Sharing the kinetic energy among the terms of the potential 10√r + 0.5r² + r⁶ in two dimensions

In the continuum in two dimensions, H = −∇² + V(r) (ħ = 1, mass ½), with V(r) = 10√r + 0.5r² + r⁶. Bound the lowest level E for |m| = 1, |m| = 2 and |m| = 4 by splitting H into three one-term problems. Errors, in brackets, are relative to the kinetic energy.

Bounds are rounded outwards (lower ones down, upper ones up), and the scaled levels ε are rounded down. Errors come from the printed numbers.

Give each term a share x of T = −∇². The lowest level of a sum is at least the sum of the lowest levels, which by scaling are 10^(4/5) x^(1/5) ε for 10√r, √0.5 √x ε for 0.5r² and x^(3/4) ε for r⁶. Each ε is the level for coefficients of unit size. It depends on λ, where the centrifugal term is (λ² − ¼)/r². For r², ε = 2 + 2λ. Validated node counts bound ε from below in the other cases. The best shares make ⟨T⟩ equal in the pieces' own ground states. Next, λ²/r² can have its own shares y, so that a piece's kinetic part is proportional to x(−d²/dr² − 1/(4r²)) + yλ²/r², and its own λ is λ√(y/x). The best y make the pieces agree on ⟨1/r²⟩ too. Moments are uncertified, as is a piece's slack, which is its energy in the true state minus its lowest level. Errors are measured from the middle of the true level's interval.

For |m| = 1, λ = 1, and the true level has 15.7494 < E < 15.7495, ⟨T⟩ ≈ 5.57 and ⟨1/r²⟩ ≈ 2.69. With ε = 2.08626, 4 and 6.29849, equal shares give 10.567 + 1.633 + 2.763, or E ≥ 14.96 (14%), and ⟨T⟩ ≈ 6.34, 2.45 and 6.22. Shares 0.397, 0.0657 and 0.5373 give 10.943 + 0.725 + 3.953, or E ≥ 15.62 (2.3%), with ⟨T⟩ ≈ 5.51, 5.52 and 5.52, and ⟨1/r²⟩ ≈ 3.05, 2.76 and 2.41. With both kinds of share:
term | x | y | own λ | ε | level | ⟨1/r²⟩ | share of slack
10√r | 0.3 | 0.4988 | 1.2894 | 2.21401 | 10.9800 | 2.71 | 66%
0.5r² | 0.062 | 0.0682 | 1.0488 | 4.09761 | 0.7215 | 2.71 | 4%
r⁶ | 0.638 | 0.433 | 0.82382 | 5.58322 | 3.9857 | 2.71 | 30%
This sums to E ≥ 15.687 (1.1%), so y removes 52% of the error. The radial function r exp(−½(r/b)²) has ⟨H⟩ ≈ 2/b² + 11.33003√b + b² + 24b⁶. At b = 0.593 that is 5.6875 + 8.7249 + 0.3516 + 1.0436, so E ≤ 15.808 (1.1%). The radial function r exp(−½(r/b)^2.3) has ⟨H⟩ ≈ 2.56709/b² + 10.71735√b + 0.784945b² + 10.3021b⁶. At b = 0.678 that is 5.5845 + 8.8247 + 0.3608 + 1.0007, so E ≤ 15.771 (0.39%).

For |m| = 2, λ = 2, and the true level has 21.2685 < E < 21.2686, ⟨T⟩ ≈ 9.00 and ⟨1/r²⟩ ≈ 1.42. With ε = 2.48857, 6 and 10.8219, equal shares give 12.604 + 2.449 + 4.747, or E ≥ 19.80 (16%), and ⟨T⟩ ≈ 7.56, 3.67 and 10.7. Shares 0.27, 0.0561 and 0.6739 give 12.084 + 1.005 + 8.049, or E ≥ 21.13 (1.5%), with ⟨T⟩ ≈ 8.95, 8.96 and 8.96, and ⟨1/r²⟩ ≈ 1.60, 1.49 and 1.35. With both kinds of share:
term | x | y | own λ | ε | level | ⟨1/r²⟩
10√r | 0.16 | 0.333 | 2.8853 | 2.77759 | 12.1476 | 1.43
0.5r² | 0.047 | 0.0613 | 2.2841 | 6.56815 | 1.0069 | 1.43
r⁶ | 0.793 | 0.6057 | 1.7479 | 9.61119 | 8.0767 | 1.43
This sums to E ≥ 21.231 (0.42%), so y removes 73% of the error. The radial function r² exp(−½(r/b)^2.4) has ⟨H⟩ ≈ 4.34619/b² + 11.69754√b + 1.04494b² + 18.0541b⁶. At b = 0.694 that is 9.02381 + 9.74483 + 0.50328 + 2.01712, so E ≤ 21.290 (0.24%).

For |m| = 4, λ = 4, and the true level has 33.5589 < E < 33.5590, ⟨T⟩ ≈ 17.4 and ⟨1/r²⟩ ≈ 0.826. With ε = 3.08742, 10 and 21.9019, equal shares give 15.64 + 4.08 + 9.61, or E ≥ 29.3 (24%), and ⟨T⟩ ≈ 9.38, 6.12 and 21.6. Shares 0.155, 0.0415 and 0.8035 give 13.417 + 1.440 + 18.588, or E ≥ 33.44 (0.68%), with ⟨T⟩ ≈ 17.3, 17.4 and 17.3, and ⟨1/r²⟩ ≈ 0.902, 0.868 and 0.811. With both kinds of share:
term | x | y | own λ | ε | level | ⟨1/r²⟩
10√r | 0.073 | 0.181 | 6.2985 | 3.61087 | 13.4982 | 0.828
0.5r² | 0.029 | 0.0457 | 5.0213 | 12.0426 | 1.4501 | 0.827
r⁶ | 0.898 | 0.7733 | 3.7119 | 20.1561 | 18.5936 | 0.827
This sums to E ≥ 33.541 (0.10%), so y removes 85% of the error. The radial function r⁴ exp(−½(r/b)^2.6) has ⟨H⟩ ≈ 9.18314/b² + 12.6917√b + 1.37791b² + 31.506b⁶. At b = 0.727 that is 17.3749 + 10.8215 + 0.7283 + 4.6516, so E ≤ 33.577 (0.10%).